A bulk donor with Rashba coupling, in a Zeeman field

In effective atomic units, H = ½p² + (σ_xp_y − σ_yp_x) − ½σ_z − 1/r, with Pauli matrices σ. Enclose E, the lowest level with J_z = L_z + σ_z/2 = −1/2 and odd parity in z, in the 3D continuum.

Bounds, including intermediate ones, are rounded outwards (lower ones down, upper ones up). Gaps and percentages come from the printed numbers.

Without the attraction, H₀ has the lowest band ½p² − √(p_y² + p_x² + 0.5²). At its minimum the spin makes an angle with the field whose cosine is 0.5, and the energy is E₀ = −1²/2 − 0.5²/2 = −0.625.

Absorbing the coupling into a matrix gauge field costs at most (1 + 1)/2, so the diamagnetic inequality in z > 0 gives E ≥ −0.125 − 1 − 0.5 = −1.625. Giving 0.17p² to the attraction puts its lowest level in this sector, n = 2, at −0.125/0.34. Then the band of H₀ − 0.17p² starts at −1²/1.32 − 0.66·0.5²/2 ≥ −0.8401. Together, E ≥ −1.2078. From above, the trial function r e^(−λr) with nℓ, m, spin = 2p, 0, ↓ has ⟨H⟩ = 0.5λ² − 0.5λ + 0.5, and λ = 0.5 gives E ≤ 0.375.

To prove E ≥ ε, show that H − ε has no negative eigenvalue. For a share t of the kinetic energy, write H − ε = [t(p² + λ²)/2 − 1/r] + W. The bracket is diagonal in the Sturmians, which are Coulomb functions with the common exponent λ and ⟨1/r⟩ = 1. Its entries are tλn − 1, with n = radial nodes + ℓ + 1, so only the first few are negative. If W ≥ 0, then W ≥ WP(PWP)⁻¹PW for any projector P (Aronszajn), and with P on a few Sturmians that leaves a finite matrix. For one function φ, with w = ⟨s, Wφ⟩ on each Sturmian s, the determinant changes sign, so that one negative eigenvalue is lifted, if ⟨φ, Wφ⟩ + Σw²/(tλn − 1) < 0. Sturmians left out of a table have w = 0.

Take t = 0.28, λ = 1.3 and ε = −1.03. Then the band of H₀ − 0.14p² starts at −1²/1.44 − 0.72·0.5²/2 = −353/450. That is at least ε + tλ²/2 = −0.7934, so W ≥ 0. For the single Sturmian φ with nℓ, m, spin = 2p, 0, ↓,
  Wφ = [1.872/r + 0.185 + (σ_xp_y − σ_yp_x) − ½σ_z]φ.
The table has each operator's element between s and φ at λ = 1. By scaling, w is their sum with the weights 0.185/1.3 ≈ 0.14231, 1 and −0.5/1.3 ≈ −0.38462, plus 1.872 for s = φ.
s (nℓ, m, spin) | overlap | σ_xp_y − σ_yp_x | σ_z | w | tλn − 1 | w²/(tλn − 1)
2p, 0, ↓ | 2 | 0 | −2 | 2.926 | −0.272 | −31.48
3p, 0, ↓ | −1 | 0 | 1 | −0.5269 | 0.092 | 3.018
3d, −1, ↑ | 0 | −√2 | 0 | −1.414 | 0.092 | 21.73
The last column and ⟨φ, Wφ⟩ = 2.926 add up to −3.8 < 0. That lifts the bracket's only negative entry, so E ≥ −1.03.

Now P takes all Sturmians with n ≤ N. The upper bound is Rayleigh–Ritz's in the same shells, with its own λ, and both are checked in interval arithmetic.
N | functions | λ | t | lower | upper | gap/binding | seconds, given λ
2 | 1 | 1.3 | 0.28 | −1.03 | 0.4 | 7.9 | 0.009
3 | 3 | 1.3 | 0.24 | −0.96 | −0.66 | 1.7 | 0.009
4 | 6 | 1.2 | 0.21 | −0.883 | −0.734 | 0.82 | 0.009
6 | 15 | 1.2 | 0.167 | −0.827 | −0.791 | 0.20 | 0.01
8 | 28 | 1.2 | 0.155 | −0.8097 | −0.8030 | 0.037 | 0.01
11 | 55 | 1.2 | 0.15 | −0.80610 | −0.80564 | 0.0025 | 0.01
15 | 105 | 1.2 | 0.15 | −0.8058338 | −0.8058263 | 4.1e-5 | 0.02
21 | 210 | 1.2 | 0.15 | −0.805829816 | −0.805829804 | 6.6e-8 | 0.04
The binding energy obeys 0.180829804 ≤ E₀ − E ≤ 0.180829816, and relative gaps use its lower end. The earlier lower bounds fall short of the best upper one by 453% (diamagnetic inequality), 222% (shared kinetic energy) and 124% (one-function projection).

Perturbation theory from −1/8 adds 0.5 at first order, and −1 (ℓ = 2) at second order. Its total, −0.625, is above the best upper bound by 100% of the binding energy.

Keeping only the lowest angular momenta, at N = 15 and the same λ, with t searched afresh:
max ℓ | its weight in ψ at N = 21 (uncertified) | lower | upper
1 | 0.1063 | −1.02 | 0.4
2 | 0.4914 | −0.96 | −0.66
3 | 0.1152 | −0.883 | −0.737
4 | 0.1925 | −0.856 | −0.777
5 | 0.0355 | −0.826 | −0.792

The best Ritz function's moments (uncertified), with the first trial's in brackets, are ⟨1/r⟩ ≈ 0.311 (0.250), ⟨r⟩ ≈ 3.90 (5.00), ⟨σ_xp_y − σ_yp_x⟩ ≈ −0.832 (0) and ⟨σ_z⟩ ≈ 0.469 (−1.00).

Other levels, bounded the same way:
sector | level | lower | upper | level − E ≥ | ≤
J_z = 1/2, even in z | 1 | −1.44303 | −1.44302 | −0.63721 | −0.63719
J_z = −1/2, even in z | 1 | −1.20728 | −1.20721 | −0.40146 | −0.40138
J_z = 3/2, even in z | 1 | −0.99455 | −0.99454 | −0.18873 | −0.18871

The sector's lowest level of H + gσ_z is concave in g, and its slope is the mean ⟨σ_z⟩. So the chords between lower bounds at ±g and E ≤ −0.805829804 enclose that mean.
g | lower at g | lower at −g | mean ≥ | ≤
0.1 | −0.763638442 | −0.857320383 | 0.421 | 0.515
0.01 | −0.801184244 | −0.810568520 | 0.4645 | 0.4739
0.002 | −0.804893236 | −0.806770122 | 0.4682 | 0.4702